Densest packings on the ruby lattice that avoid given separations

The infinite ruby lattice has sites (−1,−1), (2,−1), (1,1), (3,1), (−1,2), (1,3), repeated with periods (5,0) and (0,5), with metric R² = x² + xy + y². Each site has an occupation n = 0 or 1. Pairs fall into symmetry classes, and no two particles may form a pair of an excluded class.

class | R² | example | pairs per site
3 | 7 | (4,−1) to (1,1) | 1
5 | 12 | (−1,−1) to (1,1) | 1/2
7 | 19 | (1,−2) to (3,1) | 2
8′ | 25 | (−1,2) to (4,2) | 1

Bound the greatest density θ of this hard-core gas, over all configurations, when the excluded classes are {3}, {3, 5}, {3, 5, 7} or {3, 5, 7, 8′}.

An inequality that holds in every state of a small cluster can be averaged over all the cluster's symmetry images. That makes it a linear constraint on θ = ⟨n⟩ in any configuration, periodic or not. Below, a, b, c, … are the values on a cluster's sites, in order, and brackets give the classes of their pairs.

Excluding {3}.
On the pair a (4,−1), b (1,1) [excluded], ⟨(1−a)(1−b)⟩ = 1 − 2θ ≥ 0. Hence θ ≤ 1/2.
With particles only where x + y ≡ 1, 2 mod 5 (6-site cell), θ = 1/2 is attained.

Excluding {3, 5}. The bound θ ≤ 1/2 still holds.
With the same packing, θ = 1/2 is attained.

Excluding {3, 5, 7}.
On the equilateral triangle a (4,−1), b (−1,2), c (2,4) [all pairs excluded], only one particle fits, so 1 − 3θ ≥ 0. Hence θ ≤ 1/3.
With particles only where 2x + y ≡ 3 mod 5 (6-site cell), θ = 1/3 is attained.

Excluding {3, 5, 7, 8′}.
On a (1,−2), b (6,−2), c (2,−1), d (4,−1), e (1,1), f (3,1), g (6,1), k (−1,2), l (4,2), m (1,3), o (−1,4), p (2,4), r (1,6), add these lines, whose means follow the arrows:
  2(b + g) − 5(d + k + l + o) − 6(c + p) → −28θ
  3(cd + lp) + 2ko − 4(ef + fm) → 0, in a further class 2, with R² = 4
  3(ck + op) + 2dl − (ae + mr) − 2(bf + bg + fg) → 0, in a further class 4, with R² = 9
  dm + el + fk + fo − 2(bc + gp) → 0, in a further class 6, with R² = 13
Over 201 allowed states the least sum is −8, so 2 − 7θ ≥ 0. Hence θ ≤ 2/7.
With particles only where 14x − y ≡ 1, 2, 9, 16, 23, 24 mod 30 (36-site cell), θ = 5/18, which is 1/126 short.

excluded classes | sites in the largest cluster that the bound uses | upper bound | packing's density | gap relative to that density
{3} | 2 | 1/2 | 1/2 | 0
{3, 5} | 2 | 1/2 | 1/2 | 0
{3, 5, 7} | 3 | 1/3 | 1/3 | 0
{3, 5, 7, 8′} | 13 | 2/7 | 5/18 | 2.9%